Temple's bound by hand for the lowest ¹S level of the two-electron ion with Z = 1.5

Two electrons move in continuous space around a fixed nucleus of charge 1.5. In atomic units,
H = p₁²/2 + p₂²/2 − 1.5/r₁ − 1.5/r₂ + 1/r₁₂.
The ¹S sector has L = 0, even parity and symmetry in the positions of 1 and 2. Its continuum starts at E∞ = −1.125, the 1s energy of the one-electron ion. Enclose its lowest level E₁ with a single exponential, relative to the binding energy B = E∞ − E₁.

Bounds are rounded outwards (lower ones down, upper ones up). Gaps and the final percentages come from the printed numbers.

The next level. Removing the positive term 1/r₁₂ lowers the first levels to −2.25 (1s²), −1.40625 (1s2s), −1.25 (1s3s) and −1.195312… (1s4s). On 1s², 1s2s and 1s3s, r₁₂ has the matrix D ≈ [1.4583, −0.42473, −0.17879; −0.42473, 4.1137, −1.2125; −0.17879, −1.2125, 9.0607], and by Cauchy–Schwarz 1/r₁₂ is at least the operator that is D⁻¹ on them and 0 elsewhere (Bazley's projection). Adding D⁻¹ to their energies gives [−1.537663, 0.080880, 0.024880; 0.080880, −1.143995, 0.036691; 0.024880, 0.036691, −1.134232], with eigenvalues −1.5544, −1.1716 and −1.0899. 1s4s and the higher states stay put, so, rounding down, E₂ ≥ −1.196. With no level in between, (H − E₁)(H + 1.196) ≥ 0, which is Temple's E₁ ≥ ⟨H⟩ − σ²/(−1.196 − ⟨H⟩) for a state with ⟨H⟩ < −1.196 and variance σ².

An uncorrelated function. Take φ = exp(−1.2r₁ − 1.2r₂), with θᵢ the angle at particle i:
Hφ/φ = −1.44 − 0.3/r₁ − 0.3/r₂ + 1/r₁₂.
Here ⟨1/r₁⟩ = ⟨1/r₂⟩ = 1.2 and ⟨1/r₁₂⟩ = 0.75, so ⟨H⟩ ≈ −1.4400 − 0.3600 − 0.3600 + 0.7500 = −1.41. Also ⟨1/r₁₂²⟩ = 0.96, ⟨1/r₁²⟩ = 2.88 and ⟨1/(r₁r₁₂)⟩ = 1.08, and likewise for r₂. The covariances of 1/r₁, 1/r₂ and 1/r₁₂ are
[1.440, 0, 0.1800; 0, 1.440, 0.1800; 0.1800, 0.1800, 0.3975].
Weighted by the coefficients in Hφ/φ, the diagonal gives 0.1296 + 0.1296 + 0.3975 and the cross terms −0.2160, so σ² ≈ 0.4407. Subtracting 0.4407/0.214 gives −3.47 ≤ E₁ ≤ −1.410.

A correlated function. Take φ = exp(−1.5r₁ − 1.5r₂ + 0.35r₁₂):
Hφ/φ = −2.3725 + 0.3/r₁₂ + 0.525 cos θ₁ + 0.525 cos θ₂.
Here ⟨1/r₁₂⟩ ≈ 0.6881 and ⟨cos θ₁⟩ = ⟨cos θ₂⟩ = 4290/6199, so ⟨H⟩ ≈ −2.3725 + 0.2064 + 0.3633 + 0.3633 = −1.4395, which rounds up to −1.439. The covariances of 1/r₁₂, cos θ₁ and cos θ₂ are
[0.3027, −0.05692, −0.05692; −0.05692, 0.1596, −0.03794; −0.05692, −0.03794, 0.1596].
Weighted by the coefficients in Hφ/φ, the diagonal gives 0.0272 + 0.0440 + 0.0440 and the cross terms −0.0568, so σ² ≈ 0.0584. Subtracting 0.0584/0.243 gives −1.680 ≤ E₁ ≤ −1.439.

For scale, a separate calculation with 106 Hylleraas terms gives −1.4652869 ≤ E₁ ≤ −1.4652789, whose upper end gives B ≈ 0.340. These are several choices of exp(−αr₁ − βr₂ + γr₁₂), some tuned on a coarse grid:
choice | α, β, γ | E₁ ≤ | σ² | E₁ ≥ | gap/B
hydrogenic | 1.5, 1.5, 0 | −1.3125 | 0.621 | −6.65 | 16
tuned for ⟨H⟩ at γ = 0 | 1.2, 1.2, 0 | −1.410 | 0.4407 | −3.47 | 6.1
tuned for Temple at γ = 0 | 1.2, 1.2, 0 | −1.410 | 0.4407 | −3.47 | 6.1
tuned for ⟨H⟩ | 1.4, 1.4, 0.25 | −1.448 | 0.0708 | −1.729 | 0.83
tuned for Temple | 1.5, 1.5, 0.35 | −1.439 | 0.0584 | −1.680 | 0.71
exact cusps | 1.5, 1.5, 0.5 | −1.4137 | 0.1252 | −1.989 | 1.7

One more term, ψ = (1 + t f) exp(−1.5r₁ − 1.5r₂ + 0.35r₁₂), with t chosen for the lower bound:
f | t | E₁ ≤ | σ² | E₁ ≥ | gap/B
r₁₂² | −0.017 | −1.434 | 0.0500 | −1.645 | 0.62
r₁r₂ cos θ₃ | 0.086 | −1.448 | 0.0295 | −1.566 | 0.35
(r₁ + r₂) | 0.028 | −1.442 | 0.0561 | −1.671 | 0.67
(r₁² + r₂²) | 0.042 | −1.445 | 0.0509 | −1.650 | 0.60
The table leaves out f = r₁₂, (r₁ − r₂)² and r₁r₂, each of which removes under 3% of the lower bound's error. For f = r₁r₂ cos θ₃, in Lehmann's form, E₁ ≥ −1.196 + ‖(H + 1.196)ψ‖²/⟨ψ|H + 1.196|ψ⟩ ≈ −1.196 − (0.1177 − 0.6021t + 3.137t²)/(0.2434 + 0.1242t − 1.741t²), which at t = 0.086 is at least −1.566.

Measured from −1.4652789, that function's upper bound is 5.1% of B higher and its lower bound 30% lower, against 230% without repulsion. Bazley's small matrix itself gives E₁ ≥ −1.555, which is 26% lower, and so beats every Temple bound from these one- and two-term functions.